Electrons at fillings 1/9, 2/7 and 1/2 of the n = 1 Landau level, between two metal gates

Spin-polarized electrons on the infinite plane are confined to the n = 1 Landau level, with ν particles per flux quantum. Lengths are in magnetic lengths ℓ, and energies in e²/ℓ. Metal planes lie at distance 0.6 on both sides. The pair potential is v(r) = Σⱼ (−1)ʲ/√(r² + 1.44j²), summed over all integers j, with transform v̂(k) = 2π tanh(0.6k)/k. The level's form factor is F = 1 − (1/2)x, with x = k². We bound ε, the least interaction energy per particle less the uniform mean field, in this projected model.

Bounds are rounded outwards: lower ones and their terms down, and upper ones (the trial states' energies) up. Gaps and percentages come from the printed numbers.

The guiding centres Rⱼ have a structure factor s = ⟨|Σⱼ exp(ik·Rⱼ)|²⟩/N ≥ 0, averaged over angles and without the mean density's peak. Write x = k² and [f] = ∫s f exp(−x/2) dx. A particle has on average aₘ = 2ν − 2(−1)ᵐ + [Lₘ] ≥ 0 partners of relative angular momentum m, with Laguerre's Lₘ(x). The statistics make aₘ = 0 for even m. With U = (1 − (1/2)x)² v̂/(4π), ε = ε₀ + [U]/2, where ε₀ = −½∫U exp(−x/2) dx = −0.20125831, rounded down. Since s ≥ 0, any W ≤ U has [W] ≤ [U]. A certificate is a W whose moment the constraints bound from below. Interval arithmetic proves each inequality for all x > 0.

Those are the pair constraints. For three-fermion operators O, ⟨O†O + OO†⟩ ≥ 0 gives matrix conditions on the same unknowns. T2 is for a pair with odd m and a hole with angular momentum j about it, up to some m + j. Its diagonal is aₘ/4 + [ψ] ≥ 1, where ψ = 2(i!/(i + l)!) xˡ Lᵢ⁽ˡ⁾(x)² exp(−x/2), i = min(m, j) and l = |m − j|. T1 is for three particles, up to some total angular momentum, and starts with 3a₁ + a₃ ≥ 16 − 16/(3ν).

ν = 1/9.
W = 0.1357L₀ + 0.027L₁ + 0.1058L₂ + 0.0187L₃ + 0.0045L₄ + 0.0012L₅ = 0.2929 − 0.3187x + 0.2009x²/2 − 0.0487x³/6 + 0.0105x⁴/24 − 0.0012x⁵/120 ≤ U

x | 0.5 | 1.1 | 2 | 4.9 | 7 | 12.9
U | 0.1593 | 0.0538 | 0 | 0.4126 | 1.086 | 4.025
W | 0.1577 | 0.0537 | −0.0010 | 0.4121 | 1.082 | 4.017

So [W] = 0.3982 − 0.5858ν + 0.027a₁ + 0.0187a₃ + 0.0012a₅, and ε ≥ −0.20125831 + 0.16655555 = −0.03470276.

ν = 2/7.
W = 0.1029L₀ + 0.0075L₁ + 0.0923L₂ + 0.0109L₃ = 0.2136 − 0.2248x + 0.125x²/2 − 0.0109x³/6 ≤ U

x | 0.5 | 1 | 2.2 | 4 | 8.5 | 15
U | 0.1593 | 0.0671 | 0.0024 | 0.2084 | 1.705 | 5.351
W | 0.1166 | 0.0495 | 0.0022 | 0.1981 | 1.703 | 4.773

So [W] = 0.3536 − 0.4272ν + 0.0075a₁ + 0.0109a₃, and ε ≥ −0.20126 + 0.11577 = −0.08549.

ν = 1/2. Use T2 for m = 1 and j = 2, with ψ = x(2 − x)² exp(−x/2). The optimum with pair constraints alone violates it, with a₁/4 + [ψ] = 0.700.
W = 0.0974L₀ + 0.010825L₁ + 0.0854L₂ + 0.0068L₃ + 0.0181ψ = 0.200425 − 0.202025x + 0.1058x²/2 − 0.0068x³/6 + 0.0181ψ ≤ U

x | 0.5 | 1 | 1.6 | 4 | 5.9 | 11 | 15
U | 0.1593 | 0.0671 | 0.0101 | 0.2084 | 0.7022 | 2.941 | 5.351
W | 0.1284 | 0.0611 | 0.0100 | 0.2054 | 0.7022 | 2.936 | 5.273

So [W] = 0.159225 + 0.0047a₃ + 0.0181(a₁/4 + [ψ] − 1) + 0.0021(3a₁ + a₃ − 16/3), and ε ≥ −0.20126 + 0.07961 = −0.12165.

Upper bounds come from Hartree–Fock states. Uniform occupation gives νε₀, and each density wave adds its direct energy less its exchange. Laughlin's 1/p state has aₘ = 0 for m < p, so its energy is at most the largest that the constraints then allow. Two crystals that converged poorly are left out.

State | ν = 1/9 | ν = 2/7 | ν = 1/2
uniform occupation | −0.0223620 | −0.0575 | −0.1006
stripes | −0.0316411 (period 5.2) | −0.0711 (period 4.8) | −0.1114 (period 5)
triangular Wigner crystal | −0.0333057 | −0.0734 | −0.1067
Laughlin fluid | −0.0332368 (1/9) | −0.0526 (1/3 with quasiholes) | –
triangular crystal of 2-particle bubbles | – | −0.0695 | −0.1114
triangular crystal of 3-particle bubbles | – | – | −0.1096
domains of Laughlin's 1/3 and 2/3 | – | – | −0.0950

Optimized lower bounds follow, first from the pair constraints up to a given m, and last with one group of them left out.

Constraints | ν = 1/9 | ν = 2/7 | ν = 1/2 | Time
s ≥ 0 alone | −0.2012584 | −0.2013 | −0.2013 | –
m ≤ 1 | −0.2012584 | −0.2013 | −0.2013 | 0.04 s
m ≤ 3 | −0.0427959 | −0.0853 | −0.1257 | 0.04 s
m ≤ 5 | −0.0344289 | −0.0838 | −0.1253 | 0.06 s
m ≤ 7 | −0.0334902 | −0.0834 | −0.1253 | 0.07 s
m ≤ 11 | −0.0333367 | −0.0832 | −0.1250 | 0.09 s
m ≤ 15 | −0.0333331 | −0.0831 | −0.1247 | 0.2 s
m ≤ 19 | −0.0333331 | −0.0831 | −0.1247 | 0.1 s
pairs and T1 to 15 | −0.0333331 | −0.0831 | −0.1193 | 0.2 s
pairs and T2 to 4 | −0.0333331 | −0.0831 | −0.1211 | 0.1 s
pairs and T2 to 10 | −0.0333331 | −0.0810 | −0.1188 | 0.4 s
pairs and T1 to 15 and T2 to 16 | −0.0333331 | −0.0803 | −0.1175 | 1.2 s
m ≤ 19 without the statistics' zeros | −0.0333332 | −0.0836 | −0.1256 | –
m ≤ 19 without aₘ ≥ 0 | −0.0665178 | −0.0930 | −0.1255 | –

With gaps relative to the best trial state's gain over uniform occupation:
At ν = 1/9, −0.0333331 ≤ ε ≤ −0.0333057 (0.25%); T1 and T2 add nothing visible to the pair constraints.
At ν = 2/7, −0.0803 ≤ ε ≤ −0.0734 (43%); T1 and T2 close 29% of the gap that pairs leave.
At ν = 1/2, −0.1175 ≤ ε ≤ −0.1114 (56%); T1 and T2 close 54% of the gap that pairs leave.

The first amplitudes at the relaxations' optima are uncertified, and 0 means under 0.0005.

m | 1 | 3 | 5 | 7
pseudopotential Vₘ | 0.0280 | 0.0194 | 0.00167 | 0.000218
ν = 1/9: aₘ with pair constraints | 0 | 0 | 0 | 0
with T1 and T2 | 0 | 0 | 0 | 0
in the best trial state | 0 | 0.0006 | 0.01 | 0.06
ν = 2/7: aₘ with pair constraints | 0 | 0 | 2.73 | 3.58
with T1 and T2 | 0.20 | 0 | 2.91 | 1.55
in the best trial state | 0.14 | 0.89 | 1.82 | 1.73
ν = 1/2: aₘ with pair constraints | 1.49 | 0 | 5.08 | 1.71
with T1 and T2 | 1.54 | 0.83 | 3.26 | 1.92
in the best trial state | 1.46 | 1.64 | 2.28 | 2.47